Building a superpotential for a Coulomb potential with an exponential well, one function at a time

In the continuum in three dimensions, H = −½∇² + V(r) in atomic units, with V(r) = −1/r − 2e^(−r). Bound the lowest level E with ℓ = 0 and with ℓ = 1 by factorizing H. Errors are relative to the binding energy.

Bounds are rounded outwards (lower ones down, upper ones up). Errors come from the printed numbers, unless stated otherwise; those marked "under" are worst cases, rounded up.

For ℓ = 0 and any φ(r), let A = d/dr − 1/r + φ. On reduced radial functions H = ½A†A + L, where L = V + ½(φ′ + 2φ/r − φ²), so E ≥ inf L (Barta), as A†A ≥ 0. If the solution of Au = 0 has a finite norm and energy, it gives the upper bound ⟨L⟩. Maximizing inf L is a convex problem. Of 27 candidate terms, each step adds the one that does best and can be rounded and proved in interval arithmetic, with near ties going to the shorter formula. A few of the others, picked by rank, are compared with it, using unrounded and uncertified optima. The tables give each step's bounds, L at a few radii, and the time to round and prove the lower bound. Errors are measured from the middle of the node count's interval.

1. Alone, a constant leaves an error of 15%. Using 1/(5 + r) instead would make it 1.7 times as large, and using e^(−0.2r) instead would make it 1.8 times as large. With φ = 1.5, L = 0.5/r − 1.125 − 2e^(−r) ≥ −1.41, tightest at r ≈ 0.71. Here u = r exp(−1.5r).
2. Adding r/√(1 + r²) removes 78% of the error. That gain would be 95% as large with e^(−2r), 74% with 1/(0.5 + r) and under 1% with 1/r. With φ = 1.1 + 0.493r/√(1 + r²), L = 0.1/r − 0.605 + 0.7395/√(1 + r²) − 0.5423r/√(1 + r²) − 0.1215245r²/(1 + r²) − 0.2465r²/(1 + r²)^(3/2) − 2e^(−r) ≥ −1.27, tightest at r ≈ 0.58 and ∞. Here u = r exp(−1.1r − 0.493√(1 + r²)).
3. Adding 1/(5 + r) removes 74% of the error. That gain would be 98% as large with e^(−0.2r), 85% with r e^(−r) and under 1% with 1/r. With φ = 0.93 + 0.64r/√(1 + r²) + 0.52/(5 + r), L = −0.07/r − 0.43245 + 0.96/√(1 + r²) − 0.5952r/√(1 + r²) + 0.52/(r(5 + r)) − 0.4836/(5 + r) − 0.2048r²/(1 + r²) − 0.3328r/((5 + r)√(1 + r²)) − 0.3952/(5 + r)² − 0.32r²/(1 + r²)^(3/2) − 2e^(−r) ≥ −1.24, tightest at r ≈ 0.25 and 1.0.
4. Adding e^(−r) removes 75% of the error. That gain would be 81% as large with r e^(−0.2r). With φ = 1.3 + 0.2r/√(1 + r²) + 1.45/(5 + r) − 0.559e^(−r), φ′ = 0.2/(1 + r²)^(3/2) − 1.45/(5 + r)² + 0.559e^(−r) and L ≥ −1.2322, tightest at r ≈ 0.39 and 1.2.
5. Adding e^(−2r) removes 99% of the error. That gain would be 98% as large with 1/(1 + r). With φ = 1.4904 − 0.018r/√(1 + r²) + 1.6359/(5 + r) − 0.70781e^(−r) − 0.10934e^(−2r), φ′ = −0.018/(1 + r²)^(3/2) − 1.6359/(5 + r)² + 0.70781e^(−r) + 0.21868e^(−2r) and L ≥ −1.22955, tightest at r ≈ 0.24, 0.77 and 1.9.

A validated node count gives −1.22953024 < E < −1.22953023.
step | lower | error | upper | error | L(0.1) | L(0.47) | L(0.91) | L(1.5) | L(3) | time
1 | −1.41 | 15% | −1.218 | 0.94% | 2.07 | −1.31 | −1.38 | −1.24 | −1.06 | 6 ms
2 | −1.27 | 3.3% | −1.22881 | 0.059% | −0.736 | −1.266 | −1.256 | −1.204 | −1.131 | 40 ms
3 | −1.24 | 0.85% | −1.22942 | 0.0090% | −1.148 | −1.230 | −1.239 | −1.226 | −1.176 | 90 ms
4 | −1.2322 | 0.22% | −1.2295227 | 0.00061% | −1.105 | −1.2315 | −1.2313 | −1.2317 | −1.2294 | 70 ms
5 | −1.22955 | 0.0016% | −1.229530226 | under 2×10⁻⁶% | −1.228789 | −1.229535 | −1.229548 | −1.229545 | −1.229223 | 0.1 s

Refitting without one term multiplies the final unrounded error by 500 (a constant), 8.3 (r/√(1 + r²)), 1000 (1/(5 + r)), 520 (e^(−r)) and 130 (e^(−2r)). At step 4 the dual optimum (uncertified), the lowest-energy distribution that these terms can't rule out, puts probabilities 0.3868, 0.6105 and 0.0027 at r ≈ 0.392, 1.36 and 4.34. Its ⟨r⟩ ≈ 0.994 and ⟨V⟩ ≈ −2.27 compare with the true 1.00 and −2.27.

For ℓ = 1, L = V + ½(φ′ + 4φ/r − φ²).

1. Alone, 1/(10 + r) leaves an error of 19%. Using e^(−0.1r) instead would make it 1.2 times as large, and using a constant instead would make it 2.2 times as large. With φ = 12/(10 + r), L = −1/r + 24/(r(10 + r)) − 78/(10 + r)² − 2e^(−r) ≥ −0.317, tightest at r ≈ 1.7. Here u = r² (10 + r)⁻¹².
2. Adding r/(0.25 + r²) removes 95% of the error. That gain would be 84% as large with 1/(2 + r). With φ = 14.55/(10 + r) − 0.518r/(0.25 + r²), L = −1/r + 29.1/(r(10 + r)) − 1.295/(0.25 + r²) − 113.12625/(10 + r)² + 7.5369r/((10 + r)(0.25 + r²)) − 2e^(−r) + 0.383838r²/(0.25 + r²)² ≥ −0.2683, tightest at r ≈ 0.83, 1.7 and 3.7. Here u = r² (0.25 + r²)^(0.259) (10 + r)^(−14.55).
3. Adding 1/(0.5 + r) removes 32% of the error. That gain would be 22% as large with r e^(−4r²). With φ = 14.8/(10 + r) − 0.22r/(0.25 + r²) − 0.411/(0.5 + r), φ′ = −14.8/(10 + r)² + 0.88(1 + 2r)(2r − 1)/(1 + 4r²)² + 1.644/(1 + 2r)² and L ≥ −0.2675, tightest at r ≈ 1.7 and 3.9.

A validated node count gives −0.2658286 < E < −0.2658285.
step | lower | error | upper | error | L(0.6) | L(1.5) | L(2.5) | L(3.9) | L(7) | time
1 | −0.317 | 19% | −0.2612 | 1.7% | 0.315 | −0.311 | −0.295 | −0.258 | −0.213 | 10 ms
2 | −0.2683 | 0.93% | −0.26568 | 0.056% | −0.2479 | −0.2680 | −0.2675 | −0.2682 | −0.2471 | 60 ms
3 | −0.2675 | 0.63% | −0.265772 | 0.021% | −0.2655 | −0.2671 | −0.2663 | −0.2674 | −0.2480 | 90 ms

At step 3 the dual optimum (uncertified), the lowest-energy distribution that these terms can't rule out, puts probabilities 0.0252, 0.4994 and 0.4754 at r ≈ 0.577, 1.66 and 3.94. Its ⟨r⟩ ≈ 2.72 and ⟨V⟩ ≈ −0.702 compare with the true 2.68 and −0.706.

These factorizations alone put the excitation energy between 0.9620 and 0.9638.